Casimir bounds for a Heisenberg magnet on a graph of nine sites and 13 bonds

Site i has spin sᵢ and spin vector Sᵢ (ħ = 1). Enclose the lowest eigenvalue E₀ of
  (a) H = S₁·S₂ + S₁·S₃ + 2S₂·S₄ + 2S₂·S₅ + 2S₂·S₆ + 2S₃·S₆ + 2S₃·S₇ + 2S₃·S₈ + S₄·S₆ + S₅·S₆ + S₆·S₇ + S₆·S₈ + S₆·S₉, with all spins 1/2
  (b) H = S₁·S₂ + S₁·S₃ + S₂·S₄ + S₂·S₅ + 3S₂·S₆ + 3S₃·S₆ + S₃·S₇ + S₃·S₈ + 3S₄·S₆ + 3S₅·S₆ + 3S₆·S₇ + 3S₆·S₈ + 2S₆·S₉, with spin 1/2 on sites 1, 2, 3, 4, 5, 6, 7 and 8; 1 on site 9

Bounds are rounded outwards (lower ones down, upper ones up). Percentages come from the rounded numbers as printed.

(a) Giving each term its own lowest eigenvalue, E₀ ≥ −57/4. Larger blocks can do better, and the addition of angular momenta solves some of them.

If the spins of two groups of sites add up to p ≥ q, the scalar product of their spin vectors is at least −q(p + 1). Allowing stars (a site with some of its neighbours), write H as the sum of the left sides in
  S₂·(S₄ + S₅) ≥ −(1/2)·2 = −1
  S₂·(S₁ + S₄ + S₅ + S₆) ≥ −(1/2)·3 = −3/2
  S₃·(S₇ + S₈) ≥ −1
  S₃·(S₁ + S₆ + S₇ + S₈) ≥ −3/2
  S₆·(S₂ + S₃ + S₄ + S₅ + S₇ + S₈ + S₉) ≥ −(1/2)·(9/2) = −9/4
The shared terms add up: 1 + 1 = 2 for S₂·S₄, S₂·S₅, S₂·S₆, S₃·S₇, S₃·S₈, S₃·S₆. So E₀ ≥ −29/4 = −7.25.

Over all pairs of a group with total spin S, Σ Sᵢ·Sⱼ = [S(S+1) − Σ sᵢ(sᵢ+1)]/2. Allowing fully connected groups, write H as the sum of the left sides in
  S₆·S₉ ≥ −(1/2)·(3/2) = −3/4
  S₂·(S₁ + S₄ + S₅) ≥ −(1/2)·(5/2) = −5/4
  S₃·(S₁ + S₇ + S₈) ≥ −5/4
  S₂·S₄ + S₂·S₆ + S₄·S₆ ≥ (3/4 − 3·(3/4))/2 = −3/4
  S₂·S₅ + S₂·S₆ + S₅·S₆ ≥ −3/4
  S₃·S₆ + S₃·S₇ + S₆·S₇ ≥ −3/4
  S₃·S₆ + S₃·S₈ + S₆·S₈ ≥ −3/4
Here 1 + 1 = 2 for S₂·S₄, S₂·S₅, S₃·S₇, S₃·S₈, S₂·S₆, S₃·S₆. So E₀ ≥ −25/4 = −6.25. Allowing bipartite blocks (two groups with every bond between them) gains nothing.

For an upper bound, take the state with
  S₄ + S₅ (spin 1) and S₂ coupled to spin 1/2 up, with scalar product −1 and ⟨S₂ᶻ⟩ = −1/6, ⟨S₄ᶻ⟩ = ⟨S₅ᶻ⟩ = 1/3
  S₇ + S₈ (spin 1) and S₃ coupled to spin 1/2 up, with scalar product −1 and ⟨S₃ᶻ⟩ = −1/6, ⟨S₇ᶻ⟩ = ⟨S₈ᶻ⟩ = 1/3
  the singlet S₆·S₉ = −3/4
  S₁ᶻ = 1/2
In a group of sites at its largest spin p, Sᵢ acts as sᵢ/p times the group's spin, and an inner bond gives sᵢsⱼ. The moments follow from a rule: if spins p and q are coupled to total spin S with Sᶻ = S, the first has the mean z component [S(S+1) + p(p+1) − q(q+1)]/(2S + 2). A bond between separate factors of the state gives ⟨Sᵢᶻ⟩⟨Sⱼᶻ⟩. This gives ⟨H⟩ = (1/2)·(−1/6) + (1/2)·(−1/6) + 2·(−1/2) + 2·(−1/2) + 2·(−1/2) + 2·(−1/2) − 3/4 = −59/12 ≤ −4.9166.

Hence −6.25 ≤ E₀ ≤ −4.9166, a gap of 27% of the trial energy's depth below the spectrum's mean (at 0). Numerically (uncertified) E₀ ≈ −5.3626, so the lower bound has 67% of the slack.

(b) Term by term, E₀ ≥ −20.

Allowing stars, write H as the sum of the left sides in
  S₂·(S₁ + S₄ + S₅) ≥ −5/4
  S₃·(S₁ + S₇ + S₈) ≥ −5/4
  S₆·(S₂ + S₃ + S₄ + S₅ + S₇ + S₈) ≥ −(1/2)·4 = −2
  2S₆·(S₂ + S₃ + S₄ + S₅ + S₇ + S₈ + S₉) ≥ −2·(1/2)·5 = −5
Here 1 + 2 = 3 for S₂·S₆, S₃·S₆, S₄·S₆, S₅·S₆, S₆·S₇, S₆·S₈. So E₀ ≥ −19/2 = −9.5.

Allowing fully connected groups, write H as the sum of the left sides in
  S₁·(S₂ + S₃) ≥ −1
  S₆·(S₄ + S₅ + S₇ + S₈ + S₉) ≥ −2
  S₆·(S₂ + S₃ + S₄ + S₅ + S₇ + S₈ + S₉) ≥ −(1/2)·5 = −5/2
  S₂·S₄ + S₂·S₆ + S₄·S₆ ≥ −3/4
  S₂·S₅ + S₂·S₆ + S₅·S₆ ≥ −3/4
  S₃·S₆ + S₃·S₇ + S₆·S₇ ≥ −3/4
  S₃·S₆ + S₃·S₈ + S₆·S₈ ≥ −3/4
Here 1 + 1 + 1 = 3 for S₄·S₆, S₅·S₆, S₆·S₇, S₆·S₈, S₂·S₆, S₃·S₆; 1 + 1 = 2 for S₆·S₉. So E₀ ≥ −17/2 = −8.5. Allowing bipartite blocks gains nothing.

For an upper bound, take the state with
  S₂ + S₃ + S₄ + S₅ + S₇ + S₈ + S₉ (spin 4) and S₁ + S₆ (spin 1) coupled to spin 3 up, with scalar product −5 and ⟨S₁ᶻ⟩ = ⟨S₆ᶻ⟩ = −3/8, ⟨S₂ᶻ⟩ = ⟨S₃ᶻ⟩ = ⟨S₄ᶻ⟩ = ⟨S₅ᶻ⟩ = ⟨S₇ᶻ⟩ = ⟨S₈ᶻ⟩ = 15/32, ⟨S₉ᶻ⟩ = 15/16
This gives ⟨H⟩ = −5/16 − 5/16 + 1/4 + 1/4 + 3·(−5/16) + 3·(−5/16) + 1/4 + 1/4 + 3·(−5/16) + 3·(−5/16) + 3·(−5/16) + 3·(−5/16) + 2·(−5/8) = −13/2 = −6.5.

Hence −8.5 ≤ E₀ ≤ −6.5, a gap of 31% of the trial energy's depth below the spectrum's mean (at 0). Numerically E₀ ≈ −6.8829, so the lower bound has 81% of the slack.